Three lower bounds compared for a hindered plane rotor

(a) A plane rotor has H = −d²/dθ² + V with V = (1/2) cos θ + (1/20) cos 2θ, on 2π-periodic functions and in units of its rotational constant. E₀ is its lowest energy among states odd in θ. Bound E₀ by a solvable potential, by a factorization and by Temple's inequality.
(b) As in (a), with V = cos θ + (1/20) cos 2θ.

Bounds are rounded outwards (lower ones down, upper ones up), and energy variances are rounded up. Gaps, percentages and ratios of misses come from the rounded numbers as printed.

(a) Writing ψ = f(θ) sin θ turns H into −∇² + V on f, where ∇²f = f″ + 2f′ cot θ, with weight sin²θ, and V gains the constant 1. With c = cos θ ∈ [−1, 1] and the constant 1 included, V = c²/10 + c/2 + 19/20.

Without V, level n is n(n + 2). Since
  V − 11/20 = c²/10 + c/2 + 2/5 = (c + 1)(c/10 + 2/5) ≥ 0
min–max gives E₀ ≥ 11/20.

For real W(θ), integrating ‖f′ + Wf‖² by parts gives H = A†A + U, with A = d/dθ + W and U = V + div W − W², where div W = W′ + 2W cot θ. As A†A ≥ 0, E₀ ≥ inf U, and a number lies under U if the difference can be written with no negative term. With W = a sin θ, U = (a² + 1/10)c² + (3a + 1/2)c + 19/20 − a², and inf U is largest near a = −0.158. For W = −(1/6) sin θ,
  div W = −c/2 and W² = 1/36 − c²/36
  U = 23c²/180 + 83/90
  U − 83/90 = 23c²/180 ≥ 0
so E₀ ≥ 83/90 > 0.9222222.

Let E₁ be the next level in this sector. Without V, level n is n(n + 2). Since
  V − 11/20 = c²/10 + c/2 + 2/5 = (c + 1)(c/10 + 2/5) ≥ 0
min–max gives E₁ ≥ 3 + 11/20 = 71/20 > 7/2. If E₁ ≥ ρ, then (H − E₀)(H − ρ) ≥ 0, so a state of mean energy η < ρ and variance σ² gives Temple's bounds η − σ²/(ρ − η) ≤ E₀ ≤ η.

For f = 1 − c/6, (H − 1)f = −c³/60 + c²/60 + c/120 − 1/20. Averaging over the normalized measure, ⟨cⁿ⁺²⟩/⟨cⁿ⟩ = (n + 1)/(n + 4) and odd moments vanish, so ⟨c²⟩ = 1/4, ⟨c⁴⟩ = 1/8 and ⟨c⁶⟩ = 5/64. Then
  ‖f‖² = ⟨c²/36 − c/3 + 1⟩ = 1/144 + 1 = 145/144
  (f, (H − 1)f) = ⟨c⁴/360 − 7c³/360 + 11c²/720 + c/60 − 1/20⟩ = 1/2880 + 11/2880 − 1/20 = −11/240
  ‖(H − 1)f‖² = ⟨c⁶/3600 − c⁵/1800 + 7c³/3600 − 23c²/14400 − c/1200 + 1/400⟩ = 1/46080 − 23/57600 + 1/400 = 163/76800
so η = 1 + (−11/240)/(145/144) = 692/725 and σ² = (163/76800)/(145/144) − (33/725)² < 0.000036. Thus E₀ ≥ 692/725 − 0.000036/(7/2 − 692/725) > 0.9544686.

So 0.9544686 ≤ E₀ ≤ 0.9544828, a gap of 0.0010% of the height above the bottom of the well (1.40). Numerically (uncertified) E₀ ≈ 0.95447527. On the same scale the lower bounds 0.5500000, 0.9222222 and 0.9544686 miss it by 29%, 2.3% and 0.00048%, and the upper by 0.00054%.

(b) With c = cos θ ∈ [−1, 1] and the constant 1 included, V = c²/10 + c + 19/20.

Without V, level n is n(n + 2). Since
  V − 1/20 = c²/10 + c + 9/10 = (c + 1)(c/10 + 9/10) ≥ 0
min–max gives E₀ ≥ 1/20.

With W = a sin θ, U = (a² + 1/10)c² + (3a + 1)c + 19/20 − a², and inf U is largest near a = −0.308. For W = −(1/3) sin θ,
  div W = −c and W² = 1/9 − c²/9
  U = 19c²/90 + 151/180
  U − 5/6 = 19c²/90 + 1/180 ≥ 0
so E₀ ≥ 5/6 > 0.83333.

Without V, level n is n(n + 2). Since
  V − 1/20 = c²/10 + c + 9/10 = (c + 1)(c/10 + 9/10) ≥ 0
min–max gives E₁ ≥ 3 + 1/20 = 61/20 > 3.

For f = 1 − c/3, (H − 1)f = −c³/30 − 7c²/30 + c/60 − 1/20. Averaging over the normalized measure, ⟨cⁿ⁺²⟩/⟨cⁿ⟩ = (n + 1)/(n + 4) and odd moments vanish, so ⟨c²⟩ = 1/4, ⟨c⁴⟩ = 1/8 and ⟨c⁶⟩ = 5/64. Then
  ‖f‖² = ⟨c²/9 − 2c/3 + 1⟩ = 1/36 + 1 = 37/36
  (f, (H − 1)f) = ⟨c⁴/90 + 2c³/45 − 43c²/180 + c/30 − 1/20⟩ = 1/720 − 43/720 − 1/20 = −13/120
  ‖(H − 1)f‖² = ⟨c⁶/900 + 7c⁵/450 + 4c⁴/75 − c³/225 + 17c²/720 − c/600 + 1/400⟩ = 1/11520 + 1/150 + 17/2880 + 1/400 = 97/6400
so η = 1 + (−13/120)/(37/36) = 331/370 and σ² = (97/6400)/(37/36) − (39/370)² < 0.00364. Thus E₀ ≥ 331/370 − 0.00364/(3 − 331/370) > 0.89286.

So 0.89286 ≤ E₀ ≤ 0.89460, a gap of 0.095% of the height above the bottom of the well (1.84). Numerically (uncertified) E₀ ≈ 0.894124. On the same scale the lower bounds 0.05000, 0.83333 and 0.89286 miss it by 46%, 3.3% and 0.069%, and the upper by 0.026%. Here Temple's inequality comes 0.060794/0.001264 ≈ 48 times closer than the factorization.